¹⁰²Zr in the d5/2–s1/2–d3/2–g7/2 shell model with a Gaussian force

¹⁰²Zr is modelled as twelve neutrons outside an inert ⁹⁰Zr core, in the finite basis of the orbits 1d5/2, 2s1/2, 1d3/2 and 0g7/2 at ε = 0, 1.2, 2 and 2.2 MeV. They interact only through the force v exp(−r₁₂²/(0.8 b)²), for oscillator orbitals of length b, with v = −32 MeV in spin singlets and −8 MeV in triplets. Bound the ground-state energy E, the lowest of 12,022 levels.

Bounds are rounded outwards (lower ones down, upper ones up). Gaps come from the printed numbers, and each set of other percentages is rounded to sum to 100%, counting any unlisted rest.

Some diagonal elements of the interaction V, in MeV:
s1/2–s1/2, J = 0: −1.03
s1/2–d3/2, J = 1, 2: −0.13, −0.47
s1/2–g7/2, J = 3, 4: −0.09, −0.30
d3/2–d3/2, J = 0, 2: −0.80, −0.26
d3/2–g7/2, J = 2…5: −0.60, −0.15, −0.21, −0.12
g7/2–g7/2, J = 0, 2, 4, 6: −1.23, −0.50, −0.26, −0.16
Between J = 0 pairs in d5/2, s1/2, d3/2, g7/2, V ≈ [−1.12, −0.40, −0.78, −0.40; −0.40, −1.03, −0.33, −0.19; −0.78, −0.33, −0.80, −0.38; −0.40, −0.19, −0.38, −1.23].

Average over all determinants of (d5/2)⁶ (s1/2)² (d3/2)⁴. Pair counts times means of the unrounded V are 15·(−0.360) for d5/2–d5/2, 12·(−0.338) for d5/2–s1/2, 24·(−0.369) for d5/2–d3/2, 1·(−1.033) for s1/2–s1/2, 8·(−0.338) for s1/2–d3/2 and 6·(−0.354) for d3/2–d3/2. With Σε = 10.4, this centroid gives E ≤ −13.77.

H is the sum over 66 pairs of V + (ε₁ + ε₂)/11, whose lowest eigenvalues are at least −2.126 (J = 0), −1.347 (J = 2), −0.844 (J = 4), −0.630 (J = 0), −0.526 (J = 0) and −0.346 (J = 6). So E ≥ 66·(−2.126) ≥ −140.32. By Yang's bound one pair state holds at most 12·10/(2·20) = 3 pairs, so filling the multiplets gives E ≥ 3·(−2.126) + 15·(−1.347) + 27·(−0.844) + 3·(−0.630) + 3·(−0.526) + 15·(−0.346) ≥ −58.03.

Minimizing ⟨H⟩ over two-body density matrices that obey necessary conditions gives a lower bound. Coupled to good angular momentum, the matrix has 94 entries. D, Q and G require ⟨O†O⟩ ≥ 0 for O = aa, a†a† and a†a, and T1 and T2 require ⟨O†O + OO†⟩ ≥ 0 for a†a†a† and a†a†a, in blocks labelled by the rank of O. Where a row's optimum clearly violates a block not yet imposed, one is named.
conditions | blocks, largest size | E ≥ | gap | violated eigenvalue | time
D | 7, 8 | −140.311 | 5444% | G(1): −9.2 | 20 ms
DQ | 14, 8 | −58.449 | 1915% | G(1): −3.0 | 30 ms
DG | 15, 13 | −14.146 | 5.5% | Q(0): −0.033 | 60 ms
DQG | 22, 13 | −14.113 | 4.1% | T2(3/2): −0.025 | 70 ms
+T1 | 31, 28 | −14.084 | 2.8% | T2(7/2): −0.0069 | 0.2 s
+T2 | 41, 89 | −14.031 | 0.56% | – | 2 s
From above, Hartree–Fock (50 ms) gives −13.777, seniority 0 (20 states, 10 ms) gives −13.971 and diagonalization (12,022 states, 0.6 s) gives −14.018. So −14.031 ≤ E ≤ −14.018 MeV, with the lower bound from the +T2 row, whose own certificate isn't printed. Gaps to that upper bound are shares of 2.32 MeV, the depth of V's lowest eigenvalue.

In the trial state, the DQG certificate's squares make up its gap of 0.095 MeV (G 62%, Q 36%, D 2%). Of its 8 G blocks, these matter most. Listed, from unrounded values, are the lowest eigenvalue at the DQ optimum, the MeV lost if the block is dropped, its squares' value in the trial state, and the main transitions in its leading square.
block | eigenvalue | loss | value | transitions
(1) | −3.00 | 2.4 | 0.01 | 31% d3/2→d5/2, 17% d3/2→d3/2, 16% d5/2→d5/2
(3) | −3.00 | 0.25 | 0.02 | 20% s1/2→d5/2, 18% g7/2→g7/2, 15% d5/2→d5/2
(2) | −2.81 | 0.14 | 0.01 | 32% g7/2→d3/2, 30% g7/2→d5/2, 12% d3/2→d5/2
(4) | −2.81 | 0.027 | 0.01 | 42% g7/2→d5/2, 34% d3/2→d5/2, 16% g7/2→s1/2
(5) | −2.81 | 0.0078 | 0.005 | 76% g7/2→g7/2, 12% d5/2→d5/2, 11% g7/2→d3/2

The orbits' occupations (uncertified), and the number of pairs in the fullest J = 0 state, with I the total spin:
optimum | d5/2 | s1/2 | d3/2 | g7/2 | pairs | ⟨I²⟩
DQ | 4.32 | 1.18 | 2.00 | 4.50 | 28.17 | −467.9
DQG | 5.94 | 1.97 | 3.82 | 0.27 | 1.12 | 0.0
+T1 | 5.95 | 1.97 | 3.79 | 0.28 | 1.14 | 0.0
+T2 | 5.96 | 1.98 | 3.82 | 0.23 | 1.12 | 0.1
Hartree–Fock | 6.00 | 2.00 | 4.00 | 0 | 1.00 | 0
seniority 0 | 5.97 | 1.98 | 3.80 | 0.25 | 1.17 | 0
diagonalization | 5.97 | 1.98 | 3.83 | 0.22 | 1.12 | 0

The lowest level of each of these spins, with the same H, has these two lower bounds and upper bound:
I | DQG | +T2 | E ≤
0 | −14.12 | −14.03 | −14.01
2 | −13.97 | −13.83 | −12.63
4 | −13.55 | −13.29 | −12.58
6 | −12.86 | −12.41 | −11.63
8 | −11.90 | −11.20 | −10.64
10 | −10.66 | −9.65 | −9.03
Above the I = 0 level, I = 2 lies at 0.18 to 1.40, I = 4 lies at 0.72 to 1.45 and I = 6 lies at 1.60 to 2.40 MeV, and I = 8 and 10 lie above it too.